Barta bounds for the 6fδ level of OH⁸⁺ at R = 3

An electron in ℝ³ has H = −½Δ − 8/r_A − 1/r_B in atomic units, with A and B fixed 3 apart. With ξ = (r_A+r_B)/3 and η = (r_B−r_A)/3, 6fδ is ρ²e^(2iφ)f(ξ)g(η), in cylindrical ρ and φ, where f has 2 nodes and g has one node. We enclose its energy E without any integral.

Bounds are rounded outwards (lower ones down, upper ones up). Gaps come from the printed bounds.

For E = −(2/9)p², 2r_Ar_B(H−E) acts on fg as the sum of
X = −(ξ²−1)∂² − 6ξ∂ + p²(ξ²−1) − 27ξ and Y = −(1−η²)∂² + 6η∂ + p²(1−η²) − 21η.
X's third eigenvalue α and Y's second β grow with p and cancel at 6fδ, so α + β ≥ 0 at some p proves E ≥ −(2/9)p². Barta's inequality, applied between the nodes, keeps them within the ranges of Xf/f and Yg/g for trial functions with the right numbers of nodes. These ratios have poles unless Xf and Yg vanish at the nodes.

From below, take p = 2.198, t = (ξ−1)/(ξ+1) in [0,1), and f = (ξ+1)^(3.142) e^(−2.198ξ)h(t). Then Xf/f has the term (4.396×6.142 − 27)ξ ≥ 0.000232, and the rest is −23.2382 − 16.1562t − [t(1−t)²h″ + (3 − 4.508t − 7.284t²)h′]/h. Put h = (t−0.2775)(t−0.506)exp(∫v dt) with v ≈ 0.2891 − 0.0496t, which makes Xf vanish at 0.2775 and 0.506. That makes the rest
−7.3659 − 0.2342t + 0.5038t² − 0.2566t³ + 0.0336t⁴ − 0.0025t⁵,
whose turning and end values are −7.3659 at t = 0, −7.3975 at 0.30 and −7.3219 at 1. Adding the ξ term's 0.000232, α ≥ −7.398.
Put g = (η−0.565)exp(∫v dη) with v = ℓ + (η−0.565)(−0.116), where ℓ ≈ 2.4898 has the least degree that makes Yg vanish at 0.565. Then Yg/g = 4.8312 − 21η − 4.8312η² − (1−η²)(6.4138 − 0.5928η + 0.0135η²) + 6η(2.5553 − 0.116η) − (−9.0455 − 4.9796η + 0.232η²), the last bracket coming from differentiating the factor (η−0.565). That is
7.4629 − 0.0954η + 0.6412η² − 0.5928η³ + 0.0135η⁴,
whose turning and end values are 8.8058 at η = −1, 7.4590 at 0.08, 7.5113 at 0.65 and 7.4292 at 1. So β ≥ 7.429, α + β ≥ 0.031, and E ≥ −(2/9)(2.198)² ≥ −1.0737. Here and below, coefficients are shown rounded, but each step and value uses the exact ones.

From above, take p = 2.185, and f = (ξ+1)^(3.178) e^(−2.185ξ)h(t). Then Xf/f has the term (4.37×6.178 − 27)ξ ≤ −0.00214, and the rest is −23.4219 − 16.4557t − [t(1−t)²h″ + (3 − 4.384t − 7.356t²)h′]/h. Put h = (t−0.2809)(t−0.5093)exp(∫v dt) with v ≈ 0.3075 − 0.0677t, which makes Xf vanish at 0.2809 and 0.5093. That makes the rest
−7.7741 − 0.1426t + 0.3967t² − 0.3418t³ + 0.0508t⁴ − 0.0046t⁵,
whose turning and end values are −7.7741 at t = 0, −7.7901 at 0.27, −7.7844 at 0.62 and −7.8156 at 1. Adding the ξ term's −0.00214, α ≤ −7.776.
Put g = (η−0.564)exp(∫v dη) with v = ℓ + (η−0.564)(−0.236), where ℓ ≈ 2.4813 has the least degree that makes Yg vanish at 0.564. Then Yg/g = 4.7742 − 21η − 4.7742η² − (1−η²)(6.5990 − 1.2340η + 0.0557η²) + 6η(2.6144 − 0.236η) − (−9.2709 − 4.9626η + 0.472η²)
= 7.4461 + 0.8829η − 0.1189η² − 1.2340η³ + 0.0557η⁴,
whose turning and end values are 7.7340 at η = −1, 7.1323 at −0.51, 7.7095 at 0.46 and 7.0318 at 1. So β ≤ 7.734, α + β ≤ −0.042, and E ≤ −(2/9)(2.185)² ≤ −1.0609.

At p = 2.198, α's floor −7.398 becomes −9.49 with the node 0.2775 at 0.2675, −23.37 with the node 0.2775 at 0.2875, −33.89 with the node 0.506 at 0.496 and −10.13 with the node 0.506 at 0.516. At p = 2.198, β's floor 7.429 becomes 3.64 with the node 0.565 at 0.515, 4.58 with the node 0.565 at 0.615 and 7.23 without the coefficient −0.116. Without (ξ+1)^(3.142), Xf/f would fall like −13.812ξ and give no bound.

Tuning p, the nodes and the polynomials in the two exponents, of the listed degrees in t and η, gives these bounds on E. It starts from a fit to the finite-difference results below. The slack is how far the floors lie under α and β at the true p.
degrees | lower | upper | gap/(−E) | slack under α, β | time
2, 1 | −1.078 | −1.022 | 5.2% | 0.006, 0.3 | 70 ms
2, 2 | −1.0719 | −1.0630 | 0.83% | 0.006, 0.05 | 60 ms
3, 3 | −1.0707 | −1.0691 | 0.15% | 8×10⁻⁵, 0.008 | 70 ms
3, 4 | −1.07047 | −1.07023 | 0.022% | 8×10⁻⁵, 0.002 | 70 ms
4, 5 | −1.070414 | −1.070362 | 0.0049% | 1×10⁻⁵, 0.0003 | 80 ms
5, 7 | −1.0704050 | −1.0704030 | 0.00019% | <10⁻⁶, 2×10⁻⁵ | 0.1 s

Finite differences, uncertified, give E ≈ −1.07040 and α = −β ≈ −7.487, with f vanishing at t ≈ 0.278 and 0.507 and g vanishing at η ≈ 0.565.